A Delsarte–Yudin test of a cyclic code of length 31 and dimension 10 over GF(2) as a ground state of −r on S³⁰

N = 1024 classical particles lie on the unit sphere in ℝ³¹, and r is the chord between two. The energy E sums −r over all 523776 pairs, and E₀ is its minimum. The candidate is the sequences of length 31 over GF(2) that obey the linear recurrence with characteristic polynomial z¹⁰ + z⁹ + z⁴ + z³ + 1, with each symbol replaced by ±1 and the whole vector normalized.

Bounds are rounded outwards (lower ones down, upper ones up). Unlike other decimals, differences from a bound (also as percentages) use its printed value, and shares of the slack are rounded so that they add up.

Words that differ in w places have the inner product 1 − (2/31)w. The code is linear, and listing it gives each word's partners as 310 at w = 12, 527 at w = 16, 186 at w = 20.

With t = x·y = 1 − r²/2, a pair has f(t) = −(2 − 2t)^(1/2). The zonal polynomials of S³⁰ are P₁ = t, P₂ = (31t² − 1)/30, P₃ = (11t³ − t)/10, P₄ = (385t⁴ − 66t² + 1)/320, P₅ = (259t⁵ − 70t³ + 3t)/192, P₆ = (3367t⁶ − 1295t⁴ + 105t² − 1)/2176, … Decimals are calculated from unrounded values, and then rounded.
t | partners n | f | P₂ | P₃ | P₄ | P₅
−9/31 | 186 | −1.60643866 | 5/93 | 63/29791 | −5275/923521 | 0.0016029
−1/31 | 527 | −1.43684242 | −1/31 | 95/29791 | 2689/923521 | −0.00049184
7/31 | 310 | −1.24434203 | 3/155 | −1477/148955 | −0.0042635 | 3507/28629151
So E/N = ½ Σ n f = −720.87979. The candidate's structure factors S_k = 1 + Σ n P_k are S₁ = 0, S₂ = 0, S₃ = 0, S₄ = 4480/29791, S₅ = 994560/923521, S₆ = 1.0451, so it's a 3-design. Any configuration's S_k are sums of squares, and for h = Σ c_k P_k,
2E/N = 1024c₀ − h(1) + Σ n (f − h) + Σ_(k≥1) c_k S_k.
A bound needs h ≤ f and c₁, c₂, … ≥ 0.

Interpolating f at its own −9/31, −9/31, −1/31, −1/31, 7/31, 7/31 gives Newton coefficients −1.60643866, 0.62249498, 0.134425518, 0.0614837728, 0.043552201, 0.0361578559, and h = −1.40834238 + 0.715637556 P₁ + 0.180714424 P₂ + 0.0895696411 P₃ + 0.0488022216 P₄ + 0.0268042793 P₅. It proves E₀/N ≥ −720.8979, and misses the candidate by (c₄S₄ + c₅S₅)/2 ≈ 0.0181.

In an ideal 5-design, the 1023 partners would have Σt = −1, Σt² = 993/31, Σt³ = −1, Σt⁴ = 683/341, Σt⁵ = −1. Gauss quadrature puts them at the roots of 5467t³ + 5115t² − 187t − 155, that is at −0.9399, −0.1715, 0.1758, with weights 1.37, 516.29, 505.33. Let h touch f nearby. The divided differences of f at −9/10, −9/10, −1/6, −1/6, 1/6, 1/6 are
order 0: −1.94935887, −1.94935887, −1.52752523, −1.52752523, −1.29099445, −1.29099445
order 1: 0.512989176, 0.575227687, 0.654653671, 0.709592349, 0.774596669
order 2: 0.0848706971, 0.108308159, 0.164816034, 0.195012961
order 3: 0.0319601757, 0.0529761327, 0.0905907821
order 4: 0.0197024597, 0.0352637338
order 5: 0.0145886945
Newton's products expand as
t + 9/10 = 9/10 + P₁
(t + 9/10)² = 2611/3100 + (9/5) P₁ + (30/31) P₂
(t + 9/10)²(t + 1/6) = 3691/18600 + (1321/1100) P₁ + (59/31) P₂ + (10/11) P₃
(t + 9/10)²(t + 1/6)² = 88157/1227600 + (424/825) P₁ + (5069/3255) P₂ + (64/33) P₃ + (64/77) P₄
(t + 9/10)²(t + 1/6)²(t − 1/6) = 6791/1473120 + (893/11088) P₁ + (7891/19530) P₂ + (22519/18315) P₃ + (1888/1155) P₄ + (192/259) P₅
So h = −1.40836124 + 0.715438504 P₁ + 0.179537425 P₂ + 0.0852028995 P₃ + 0.0402232178 P₄ + 0.0108147851 P₅. The slack f − h = (t + 9/10)²(t + 1/6)²(t − 1/6)² f⁽⁶⁾(ξ)/720 is nonnegative, like every derivative of f. Hence E₀/N ≥ (1024c₀ − h(1))/2 ≈ (1024 × (−1.40836124) − (−0.37714441))/2, and
−720.8924 ≤ E₀/N ≤ −720.8797.

These bounds differ by 0.0127, which is 2.5% of the 0.516 saved over random positions. Of the slack, 7.6% comes from t = −9/31, 11.5% from t = −1/31, 10.7% from t = 7/31, 24.0% from S₄ and 46.2% from S₅.

Lower degrees give −723.8 (degree 1, contacts at −0.001), −721.76 (degree 2, contacts at −1, 0.03), −720.909 (degree 3, contacts at −0.193, 0.162) and −720.893 (degree 4, contacts at −1, −0.173, 0.175).